Delsarte–Yudin bounds for 27 particles on a circle with the soft-core repulsion 1/(1 + (r/1.2)³)

N = 27 classical particles lie on the unit circle in ℝ², and r is the chord between two. The energy E sums 1/(1 + (r/1.2)³) over all 351 pairs, and E₀ is its minimum. Particles may coincide.

Bounds, including those on the energy's second difference in N, are rounded outwards (lower ones down, upper ones up). Gaps and the slack on the trial come from the printed bounds, and shares of the slack are rounded so that they add up.

Write 1/(1 + (r/1.2)³) as f(t), with t = x·y = 1 − r²/2. For a pair at the angle θ put P_k(t) = cos kθ. By the addition theorem, each structure factor S_k = 1 + (2/27) Σ_pairs P_k(t) is a sum of squares. For h = Σ c_k P_k,
E = 364.5 c₀ − 13.5 h(1) + Σ_pairs (f − h) + 13.5 Σ_(k≥1) c_k S_k,
so E₀ ≥ 364.5 c₀ − 13.5 h(1) if h ≤ f and c₁, c₂, … ≥ 0. Numerically f = 0.495 + 0.413 P₁ + 0.109 P₂ + 0.00955 P₃ − 0.0101 P₄ − 0.00840 P₅ − 0.00439 P₆ + … The negative P₄ term rules out h = f.

Linear programs find h, and interval arithmetic proves h ≤ f. The dual optimum (uncertified) gives a particle w partners at each contact point t, and its first negative S_k shows the least degree worth trying next.
degree | t (w) with w ≥ 0.01 | f(t) | lower bound | next S_k ≤ −0.002 (k ≤ 30) | seconds
1 | −0.038 (26) | 0.366 | 128.4 | S₂ = −25 | 0.04
2 | −1 (8.4), 0.328 (15.1), 1 (2.5) | 0.178, 0.526, 1 | 160.72 | S₃ = −18 | 0.03
3 | −1 (6.8), 0 (13.5), 1 (5.8) | 0.178, 0.379, 1 | 162.928 | – | 0.05

The best of 300 descents puts the particles on 4 sites, to within r = 0.02: 3 sites holding 7 and 1 site holding 6. Pairs of sites lie at t = −1 (×1), −0.996 (×1), −0.045 (×2), 0.045 (×2). Its S_k start 0.0049, 0.033, 0.31, 27, 0.17, 0.0087. Its verified energy gives 162.928 ≤ E₀ ≤ 163.075. Random positions average 173.79, so the correlation energy (the amount that the upper bound saves) is 10.72. Relative to the correlation energy, the gap is 323% at degree 1, 22% at 2 and 1.4% at 3.

A short certificate is exactly
h = 0.48399 + 0.3967 P₁ + 0.1048 P₂ + 0.0145 P₃,
with h ≤ f proved on 21 subintervals. It has h(1) = 0.99999 against f(1) = 1, so E₀ ≥ 162.914. Its slack on the trial is 0.161. From unrounded values, the S_k supply 83.5% of that, including S₁ (16.5%), S₂ (29.0%) and S₃ (38.0%). The table shares out the rest, assigning the trial's pairs to the nearest local minimum of f − h.
t | P₁, P₂, P₃ | f | h | pairs | share of slack
−1 | −1, 1, −1 | 0.17763 | 0.17759 | 91 | 2.6%
0.001 | 0.001, −1, −0.003 | 0.37960 | 0.37954 | 182 | 13.4%
1 | 1, 1, 1 | 1.00000 | 0.99999 | 78 | 0.5%

The same h gives E₀ ≥ 0.241995N² − 0.499995N for every N.
N | lower | trial's sites × occupancy | upper
25 | 138.747 | 1×7 + 3×6 | 138.919
26 | 150.588 | 2×7 + 2×6 | 150.803
27 | 162.914 | 3×7 + 1×6 | 163.075
28 | 175.7242 | 4×7 | 175.7399
29 | 189.017 | 1×8 + 3×7 | 189.193
With the best bounds for 27, this puts E₀(28) − 2E₀(27) + E₀(26) between 0.16 and 0.69.

Must particles come close? If all pairs have r ≥ r₀, h ≤ f is only needed there, and degree 30 gives E ≥ 162.945 for r₀ = 0.02, E ≥ 163.027 for r₀ = 0.05 and E ≥ 164.11 for r₀ = 0.1. The last exceeds the upper bound, so every ground state has a pair with r < 0.1.